Bounding an observable with 2-RDM conditions: 6 electrons in 6 orbitals of NiH₄²⁻ with its Ni–H2, Ni–H3, Ni–H4 and Ni–H5 bonds stretched to 2.90 Å

NiH₄²⁻, square planar at the metal, with its Ni–H2, Ni–H3, Ni–H4 and Ni–H5 bonds stretched from 1.52 to 2.90 Å. We keep 6 electrons in 6 localized RHF/def2-SVP orbitals, and freeze the other 28. Filled in the mean field: 1 = σ(Ni–H3), 2 = σ(Ni–H4), 3 = σ(Ni–H5). Empty: 4 = s(Ni), 5 = outer σ(H4–Ni–H5), 6 = outer σ(Ni–H3). Outer orbitals lie beyond the valence shells.

H = Σ h_pq E_pq + ½ Σ (pq|rs)(E_pq E_rs − δ_qr E_ps), where E_pq = a_p†a_q + b_p†b_q, and a and b annihilate up and down electrons. Our bounds are for this finite model, defined by these rounded integrals, with h_pq = h_qp, (pq|rs) = (qp|rs) = (rs|pq) and all others zero. Repulsion integrals under 10 were replaced by their mean field. All energies are in millihartree.
h11 = −1018, h22 = −941, h33 = −941, h44 = −788, h55 = −592, h66 = −500, h12 = −18, h13 = −18, h14 = 8, h16 = 90, h23 = −10, h24 = 5, h25 = 70, h26 = −54, h34 = 5, h35 = −70, h36 = −54, h46 = −73
(11|11) = 438, (11|22) = 145, (11|33) = 145, (11|44) = 213, (11|55) = 164, (11|66) = 378, (22|22) = 438, (22|33) = 107, (22|44) = 213, (22|55) = 272, (22|66) = 166, (33|33) = 438, (33|44) = 213, (33|55) = 272, (33|66) = 166, (44|44) = 240, (44|55) = 242, (44|66) = 232, (55|55) = 304, (55|66) = 190, (66|66) = 371
(14|14) = 43, (16|16) = 84, (24|24) = 43, (25|25) = 55, (34|34) = 43, (35|35) = 55, (45|45) = 66, (46|46) = 58, (56|56) = 15
(11|14) = −82, (11|16) = −90, (11|24) = 19, (11|26) = 17, (11|34) = 19, (11|36) = 17, (11|46) = 104, (22|14) = 19, (22|15) = 17, (22|24) = −82, (22|25) = −70, (22|26) = 20, (22|34) = 20, (22|45) = 93, (22|46) = −18, (22|56) = −40, (33|14) = 19, (33|15) = −17, (33|24) = 20, (33|34) = −82, (33|35) = 70, (33|36) = 20, (33|45) = −93, (33|46) = −18, (33|56) = 40, (44|16) = −14, (55|14) = 25, (55|24) = −18, (55|25) = −28, (55|26) = 10, (55|34) = −18, (55|35) = 28, (55|36) = 10, (55|46) = −20, (66|14) = −62, (66|16) = −93, (66|24) = 18, (66|26) = 13, (66|34) = 18, (66|36) = 13, (66|46) = 83
(14|16) = 51, (14|46) = −34, (15|45) = 13, (16|46) = −39, (24|25) = 44, (24|26) = −10, (24|45) = −26, (24|56) = 13, (25|26) = −13, (25|45) = −18, (25|56) = 11, (34|35) = −44, (34|36) = −10, (34|45) = 26, (34|56) = −13, (35|36) = 13, (35|45) = −18, (35|56) = 11, (45|56) = −25

We want two-sided bounds on A = S4·S6, the spin correlation of s(Ni) and outer σ(Ni–H3), in the lowest singlet. Which conditions matter for it? The variational 2-RDM (two-electron reduced density matrix) lower bound, or bootstrap, is a semidefinite program. Its unknowns are the one- and two-body moments (expectation values), and it minimizes ⟨H⟩ under conditions that the true state meets. The moments that it finds, the minimizer, need not be those of any state. They can be taken real, and averaged over spin rotations. We start with the sum rules ⟨N⟩ = 6, ⟨E_pq N⟩ = 6⟨E_pq⟩ and ⟨S²⟩ = 0, and with ⟨O†O⟩ ≥ 0 for every O that removes two electrons (the P condition), adds two (Q) or moves one (G). To bound A, we minimize ⟨A⟩ or ⟨−A⟩ instead, with the ceiling ⟨H⟩ ≤ −2945.15, which is just above the energy of the trial state. At each step we try further conditions, going on to larger ones, up to a limit, if none gains much. We shortlist them by their results, and from that list keep the cheapest that narrows the range at least two thirds as much as the best. Tables also give the gain in the energy bound.

For orbital 1, say, α1 = a1†a1, β1 = b1†b1, α1′ = 1 − α1, n1 = E11, m1 = 2 − n1, S1 is its spin, and z1, s1 and d1 project on zero, single and double occupation. A configuration lists the number of electrons in each orbital. We compare with a trial state, here the lowest singlet eigenvector, at −2945.153. Its main configurations, with their weights rounded down, are 222000 91.9%, 022101 1.0%, 220200 1.0%, 202200 1.0%, 220110 0.98%, 202110 0.98%. Numbers are computed in floating point unless they are called proved. Proved bounds are rounded outwards. Unproved energies and gains can be off by 1 in their last digit, as we round them so that they add up. Working uses the printed numbers, an expectation value given without working uses the unrounded moments, and a 0 may be a small number rounded.

The trial state has ⟨A⟩ = −0.00877. Adding λA to H, made Hermitian, would change its energy by λ⟨A⟩ − ½χλ² to second order, with χ = 0.015 per hartree. So actual states with a small extra energy g can shift ⟨A⟩ by about √(2χg). P, Q and G bound the energy by −2947.531, which is g = 2.381 below the ceiling, and that suggests a range of ±0.00845. Diagonalizing H + λA for all λ shows that actual singlet states within that g shift it by −0.01048 and +0.00642 at most.

Step 1. The range is −0.02488 to 0.00293, a width of 0.02781. We always look at the end that is further from the trial state's value. Here that is the lower end, the minimizer of ⟨A⟩. We show a few of the moments, rounded, in units of 10⁻⁴. We mostly pick ones that differ a lot from the trial state's, or that A or a test below depends on.
moment | meaning | trial state | minimizer
d5 | outer σ(H4–Ni–H5) doubly occupied | 67 | 135
d6 | outer σ(Ni–H3) doubly occupied | 52 | 91
m1 | holes in σ(Ni–H3) | 499 | 850
S4·S5 | spin correlation of s(Ni) and outer σ(H4–Ni–H5) | −149 | −156
S4·S6 | spin correlation of s(Ni) and outer σ(Ni–H3) | −88 | −249
E64 | an electron from s(Ni) to outer σ(Ni–H3) | 116 | 197
E41E61 | electrons from σ(Ni–H3) to s(Ni) and from σ(Ni–H3) to outer σ(Ni–H3) | −1415 | −1937
Against the trial state, the minimizer changes the terms of H that move no electrons by +19.28. Among the others, it saves most on moving two electrons from σ(Ni–H3) to s(Ni) and outer σ(Ni–H3) (−5.32), then an electron from s(Ni) to outer σ(Ni–H3) (−5.14), then a pair from σ(Ni–H4) to outer σ(H4–Ni–H5) (−1.95).
With K = n4 + n5 + n6 electrons excited, ⟨K(K − 1)⟩/⟨K⟩ would be 1 for double excitations alone. It is 1.02 in the trial state and 1.43 in the minimizer, whose excitations come in larger bunches.

To find the numbered tests, we scan thousands of simple inequalities at the minimizer, and pick a few that it breaks, favouring short ones with a large estimated gain.

(1) The spin of outer σ(H4–Ni–H5) can't pair fully with σ(Ni–H3) and s(Ni) at once. They have spin j ≤ 1, and its product with a spin ½ is at least −(j + 1)/2. So S5·(S1 + S4) ≥ −s5.
⟨s5 + S1·S5 + S4·S5⟩ = 109 + 7 + (−156) = −40, which is impossible. The trial state gives 60.

(2) Let T = S4 + S5 + S6, the spin of s(Ni), outer σ(H4–Ni–H5) and outer σ(Ni–H3), and X = s4 − s5 − s6. If just 4 is singly occupied, X = 1 and a spin is left over, so T² ≥ ¾. Otherwise X ≤ 0. So T² ≥ ¾X.
⟨T² − ¾X⟩ = ⟨(3/2) s5 + (3/2) s6 + 2 S4·S5 + 2 S4·S6 + 2 S5·S6⟩ = (3/2)(109) + (3/2)(204) + 2(−156) + 2(−249) + 2(62) = −216.5, which is impossible. The trial state gives 21.3.

(3) The spin of s(Ni) can couple to outer σ(Ni–H3) only while that holds one electron, and S4·S6 is −¾ in a singlet and ¼ in a triplet. So S4·S6 ≥ −¾ s6.
⟨¾ s6 + S4·S6⟩ = ¾(204) + (−249) = −96, which is impossible. The trial state gives 9.1.

Erdahl's T1 condition is ⟨O†O + OO†⟩ ≥ 0 for any sum O of products of three annihilators. The three-body terms cancel. T2 is like T1, but for products of a creator followed by two annihilators. T2′ extends T2 by letting each of its two squares add its own single annihilators, on any of the same orbitals, to O. Braces limit O to some orbitals. Three sets in braces give the orbitals for each of O's three factors. We can ask that a few orbitals have a positive reduced density matrix, with only the electron numbers and spins that the other orbitals can complete. Its higher moments are new unknowns, shared with any other condition on those orbitals. A triangle inequality says that the probabilities of an occupation pattern on three spin orbitals and of its opposite have a nonnegative sum. The Brillouin conditions are ⟨[H, E_pq]⟩ = 0, which holds in any eigenstate.
A condition's cost is its number of Lagrange multipliers: one for an equation or inequality, and r(r + 1)/2 for each spin block with r rows, which makes 2034 for P, Q and G.
To search for good orbitals for a type of condition, we estimate the gains of many choices for the end that we look at, solve with up to three of the most promising, and list the best for that end. Other candidates may just take the orbitals of a numbered test. In all we solve with 13 conditions, and list 10.
condition | cost | energy gain | least ⟨A⟩ | greatest ⟨A⟩ | width
(3) alone | 1 | 0.003 | −0.02154 | 0.00293 | 0.02447
density matrix of {4,6} | 15 | 0.065 | −0.02090 | 0.00115 | 0.02205
Brillouin conditions | 15 | 0.000 | −0.02483 | 0.00293 | 0.02776
(2) for every choice of orbitals | 60 | 0.090 | −0.02141 | 0.00293 | 0.02434
density matrix of {1,4,5} | 105 | 0.233 | −0.02210 | 0.00271 | 0.02481
T2′ on {5}†{1,6}{4,6} | 126 | 0.799 | −0.01964 | 0.00088 | 0.02052
T2 on {5,6}†{1,6}{4,6} | 126 | 0.799 | −0.01868 | 0.00088 | 0.01956
T1 on {1,2,4,6} | 220 | 0.534 | −0.02183 | 0.00048 | 0.02231
T1 on {4,5}{2,3,4}{3,5,6} | 396 | 1.180 | −0.01702 | −0.00028 | 0.01674
all triangle inequalities | 440 | 0.548 | −0.01999 | 0.00130 | 0.02129
The Brillouin conditions close 0% of the energy gap, and under 1% of the range. We keep T2 on {5,6}†{1,6}{4,6}.

Step 2. We look at the lower end, the minimizer of ⟨A⟩.
moment | meaning | trial state | minimizer
d5 | outer σ(H4–Ni–H5) doubly occupied | 67 | 108
m1 | holes in σ(Ni–H3) | 499 | 778
m2n5 | holes in σ(Ni–H4) times electrons in outer σ(H4–Ni–H5) | 353 | 470
S4·S6 | spin correlation of s(Ni) and outer σ(Ni–H3) | −88 | −187
E41E61 | electrons from σ(Ni–H3) to s(Ni) and from σ(Ni–H3) to outer σ(Ni–H3) | −1415 | −1938
⟨K(K − 1)⟩/⟨K⟩ is 1.30, against 1.02 in the trial state.

(4) An odd number of electrons in σ(Ni–H4), σ(Ni–H5) and outer σ(H4–Ni–H5) leaves a net spin. With Y = m2 + m3 − n5 − 1 and T = S2 + S3 − S5, Y + 2Tz is odd, so its square is at least 1, and averaging over rotations gives 3Y² + 4T² ≥ 3.
⟨Y²⟩ = ⟨1 − m2 − m3 + 3 n5 + 2 z2 + 2 z3 + 2 d5 + 2 m2m3 − 2 m2n5 − 2 m3n5⟩ = 10000 − 600 − 600 + 3(376) + 2(269) + 2(269) + 2(108) + 2(150) − 2(470) − 2(470) = 9640
⟨T²⟩ = ⟨¾ s2 + ¾ s3 + ¾ s5 + 2 S2·S3 − 2 S2·S5 − 2 S3·S5⟩ = ¾(62) + ¾(62) + ¾(161) + 2(−7) − 2(5) − 2(5) ≈ 180
⟨3Y² + 4T² − 3⟩ = 3(9640) + 4(180) − 30000 = −360, which is impossible. The trial state gives 24.9.

(5) The spin of s(Ni) can couple to outer σ(H4–Ni–H5) only while that holds one electron. So S4·S5 ≥ −¾ s5.
⟨¾ s5 + S4·S5⟩ = ¾(161) + (−126) = −5.25, which is impossible. The trial state gives 8.8.

Doublet or quartet limits O to that spin.
We solve with 16 conditions, and list 10.
condition | cost | energy gain | least ⟨A⟩ | greatest ⟨A⟩ | width
(4) alone | 1 | 0.127 | −0.01828 | 0.00050 | 0.01878
(5) alone | 1 | 0.000 | −0.01866 | 0.00088 | 0.01954
Brillouin conditions | 15 | 0.004 | −0.01861 | 0.00087 | 0.01948
density matrix of {4,5} | 15 | 0.000 | −0.01866 | 0.00088 | 0.01954
(4) for every choice of orbitals | 60 | 0.127 | −0.01828 | 0.00050 | 0.01878
density matrix of {4,5,6} | 105 | 0.172 | −0.01748 | −0.00006 | 0.01742
quartet T1 | 210 | 0.475 | −0.01639 | −0.00037 | 0.01602
all triangle inequalities | 440 | 0.127 | −0.01828 | 0.00050 | 0.01878
T1 on {3,5,6}{2,3,4,5}{2,3,4,5} | 650 | 0.452 | −0.01649 | −0.00096 | 0.01553
T2 on {4,5,6}†{4,5}{1,4,6} | 681 | 0.140 | −0.01759 | 0.00040 | 0.01799
We keep quartet T1.

Step 3. We look at the upper end, the minimizer of ⟨−A⟩.
moment | meaning | trial state | minimizer
d5 | outer σ(H4–Ni–H5) doubly occupied | 67 | 111
m2m3 | holes in σ(Ni–H4) times holes in σ(Ni–H5) | 22 | 229
m2n5 | holes in σ(Ni–H4) times electrons in outer σ(H4–Ni–H5) | 353 | 498
S4·S6 | spin correlation of s(Ni) and outer σ(Ni–H3) | −88 | −4
E61² | a pair from σ(Ni–H3) to outer σ(Ni–H3) | −1420 | −1707
⟨K(K − 1)⟩/⟨K⟩ is 1.54, against 1.02 in the trial state.

(6) An odd number of electrons in σ(Ni–H4), σ(Ni–H5) and outer σ(H4–Ni–H5) leaves a net spin. With Y = m2 + m3 − n5 − 1 and T = S2 − S3 − S5, Y + 2Tz is odd, so 3Y² + 4T² ≥ 3.
⟨Y²⟩ = ⟨1 − m2 − m3 + 3 n5 + 2 z2 + 2 z3 + 2 d5 + 2 m2m3 − 2 m2n5 − 2 m3n5⟩ = 10000 − 578 − 578 + 3(376) + 2(263) + 2(263) + 2(111) + 2(229) − 2(498) − 2(498) = 9712
⟨T²⟩ = ⟨¾ s2 + ¾ s3 + ¾ s5 − 2 S2·S3 − 2 S2·S5 + 2 S3·S5⟩ = ¾(52) + ¾(52) + ¾(153) − 2(0) − 2(8) + 2(8) ≈ 193
⟨3Y² + 4T² − 3⟩ = 3(9712) + 4(193) − 30000 = −92, which is impossible. The trial state gives 45.

(7) This tests the amplitude for moving an electron from s(Ni) to outer σ(Ni–H3) with the T2 operators u = b5†a4a5, v = b5†a5a6 and w = b5†a1a5, writing (u,v) for ⟨u†v + vu†⟩.
(u,u) = ⟨α4α5β5′ + α4′α5′β5⟩ = ⟨½ n5 − d5 + ⅔ S4·S5⟩ = ½(376) − 111 + ⅔(−107) ≈ 5.7
(v,v) = ⟨α5β5′α6 + α5′β5α6′⟩ = ⟨½ n5 − d5 + ⅔ S5·S6⟩ = ½(376) − 111 + ⅔(−21) = 63
(w,w) = ⟨α1α5β5′ + α1′α5′β5⟩ = ⟨½ n5 − d5 + ⅔ S1·S5⟩ = ½(376) − 111 + ⅔(−2) ≈ 76
(u,v) = ⟨−a6†a4α5 + a6†a4β5⟩ = ⟨⅙ E64n5 + ⅓ E54E65⟩ = ⅙(−52) + ⅓(−65) ≈ −30
(u,w) = ⟨a4†a1α5 − a4†a1β5⟩ = ⟨−⅙ E41n5 − ⅓ E51E45⟩ = −⅙(−28) − ⅓(41) = −9
(v,w) = ⟨−a6†a1α5 + a6†a1β5⟩ = ⟨⅙ E61n5 + ⅓ E51E65⟩ = ⅙(−4) + ⅓(−37) = −13
For O = 5u + 2v + w, (O,O) = 25(5.7) + 4(63) + 76 + 20(−30) + 10(−9) + 4(−13) = −271.5, which is impossible. The trial state gives 241.

We solve with 14 conditions, and list 8.
condition | cost | energy gain | least ⟨A⟩ | greatest ⟨A⟩ | width
(6) alone | 1 | 0.000 | −0.01639 | −0.00040 | 0.01599
Brillouin conditions | 15 | 0.000 | −0.01637 | −0.00038 | 0.01599
density matrix of {2,3,5} | 105 | 0.176 | −0.01575 | −0.00142 | 0.01433
T2 on {4,5,6}†{2,5}{2,4,6} | 681 | 0.048 | −0.01622 | −0.00086 | 0.01536
doublet T2 on {1,2,3,4,6}†{1,6}{1,4,6} | 820 | 0.047 | −0.01607 | −0.00170 | 0.01437
density matrix of {1,2,4,6} | 860 | 0.261 | −0.01515 | −0.00419 | 0.01096
density matrix of {1,4,5,6} | 860 | 0.363 | −0.01462 | −0.00442 | 0.01020
T1 on {1,2,3}{4,5,6}{3,4,5,6} | 1023 | 0.213 | −0.01552 | −0.00246 | 0.01306
We keep the density matrix of {1,4,5,6}.

Step 4. We look at the lower end, the minimizer of ⟨A⟩. The unit is now 10⁻⁵.
moment | meaning | trial state | minimizer
m1 | holes in σ(Ni–H3) | 4989 | 6918
m2n5 | holes in σ(Ni–H4) times electrons in outer σ(H4–Ni–H5) | 3530 | 4329
m3n5 | holes in σ(Ni–H5) times electrons in outer σ(H4–Ni–H5) | 3530 | 4329
S4·S6 | spin correlation of s(Ni) and outer σ(Ni–H3) | −877 | −1462
E41E61 | electrons from σ(Ni–H3) to s(Ni) and from σ(Ni–H3) to outer σ(Ni–H3) | −14147 | −18011

(8) This tests the amplitude for moving an electron from σ(Ni–H5) to outer σ(H4–Ni–H5) with the T1 operators u = a2a3b5, v = a2a4b4 and w = a2a5b5.
(u,u) = ⟨α2α3β5 + α2′α3′β5′⟩ = ⟨½ n5 + ¼ m2m3 − ¼ m2n5 − ¼ m3n5 + ⅓ S2·S3 − ⅓ S2·S5 − ⅓ S3·S5⟩ = 5
(v,v) = ⟨α2α4β4 + α2′α4′β4′⟩ = ⟨½ m2 + d4 − ½ m2n4⟩ = 2484
(w,w) = ⟨α2α5β5 + α2′α5′β5′⟩ = ⟨½ m2 + d5 − ½ m2n5⟩ = 1630
(u,v) = ⟨a4†b4†b5a3⟩ = ⟨½ E43E45⟩ = 81
(u,w) = ⟨−a5†a3α2′ + a5†a3β5⟩ = ⟨½ E53n5 − ⅙ E53m2 − ⅙ E52E23⟩ = −85
(v,w) = ⟨a5†b5†b4a4⟩ = ⟨½ E54²⟩ = 1079
For O = 14u − v + w, (O,O) = 196(5) + 2484 + 1630 − 28(81) + 28(−85) − 2(1079) = −1712, which is impossible. The trial state gives 2723.

We solve with 20 conditions, and list 10.
condition | cost | energy gain | least ⟨A⟩ | greatest ⟨A⟩ | width
(8) with any coefficients | 6 | 0.006 | −0.01459 | −0.00443 | 0.01016
Brillouin conditions | 15 | 0.004 | −0.01460 | −0.00447 | 0.01013
density matrix of {2,3,4,5} | 860 | 0.274 | −0.01312 | −0.00519 | 0.00793
T1 on {2,3,4,5,6} | 875 | 0.162 | −0.01384 | −0.00485 | 0.00899
quartet T2 on {2,3,4,5,6} | 1275 | 0.173 | −0.01379 | −0.00497 | 0.00882
T2 on {3,4,5,6}†{4,6}{2,3,5} | 1476 | 0.037 | −0.01439 | −0.00449 | 0.00990
T2′ on {2,3,4,5,6}†{2,3}{1,2,3} | 1498 | 0.092 | −0.01406 | −0.00459 | 0.00947
all of T1 | 2695 | 0.340 | −0.01265 | −0.00547 | 0.00718
T2′ on {2,3,4,5} | 2928 | 0.138 | −0.01383 | −0.00477 | 0.00906
T2 on {2,3,4,5,6}†{4,5}{2,3,5,6} | 3480 | 0.106 | −0.01417 | −0.00480 | 0.00937
We keep the density matrix of {2,3,4,5}.

Step 5. We look at the lower end, the minimizer of ⟨A⟩. The unit is now 10⁻⁴.
moment | meaning | trial state | minimizer
m1 | holes in σ(Ni–H3) | 499 | 645
n4 | electrons in s(Ni) | 987 | 1103
S4·S6 | spin correlation of s(Ni) and outer σ(Ni–H3) | −88 | −131
E64 | an electron from s(Ni) to outer σ(Ni–H3) | 116 | 165
E41E61 | electrons from σ(Ni–H3) to s(Ni) and from σ(Ni–H3) to outer σ(Ni–H3) | −1415 | −1717

The stability condition is ⟨[O†, [H, O]]⟩ ≥ 0 for every combination O of the E_pq, which keeps N and S and so can't lower the energy.
We solve with 19 conditions, and list 10. From a long list like this one we also drop some at random, but never the best of all for that end.
condition | cost | energy gain | least ⟨A⟩ | greatest ⟨A⟩ | width
Brillouin conditions | 15 | 0.001 | −0.01310 | −0.00523 | 0.00787
T1 on {1,4}{5,6}{2,3,4,5,6} | 543 | 0.061 | −0.01279 | −0.00543 | 0.00736
doublet T1 on {1,6}{4,5,6}{2,3,4,6} | 630 | 0.068 | −0.01273 | −0.00545 | 0.00728
stability condition | 666 | 0.000 | −0.01312 | −0.00519 | 0.00793
density matrix of {3,4,5,6} | 860 | 0.163 | −0.01222 | −0.00592 | 0.00630
T1 on {2,3,4,5,6} | 875 | 0.063 | −0.01277 | −0.00543 | 0.00734
doublet T1 | 2485 | 0.206 | −0.01182 | −0.00608 | 0.00574
all of T1 | 2695 | 0.206 | −0.01182 | −0.00608 | 0.00574
quartet T2 | 4095 | 0.203 | −0.01193 | −0.00610 | 0.00583
T2′ on {2,3,4,5,6} | 10455 | 0.185 | −0.01207 | −0.00602 | 0.00605
We keep the density matrix of {3,4,5,6}.

For comparison, we add whole conditions to P, Q and G in place of ours.
condition | cost | energy gap | width | width with the Brillouin conditions too
all of T1 | 2695 | 0.502 | 0.00842 | 0.00838
all of T2′ | 30201 | 0.026 | 0.00193 | 0.00192

For the conditions that we kept, the Lagrange multipliers write A and −A as constants plus terms with nonnegative expectation values (sum-of-squares certificates, too long to print). Rounding them and the trial state, checking in exact arithmetic and rounding the result outwards proves −0.01222 ≤ ⟨A⟩ ≤ −0.00591.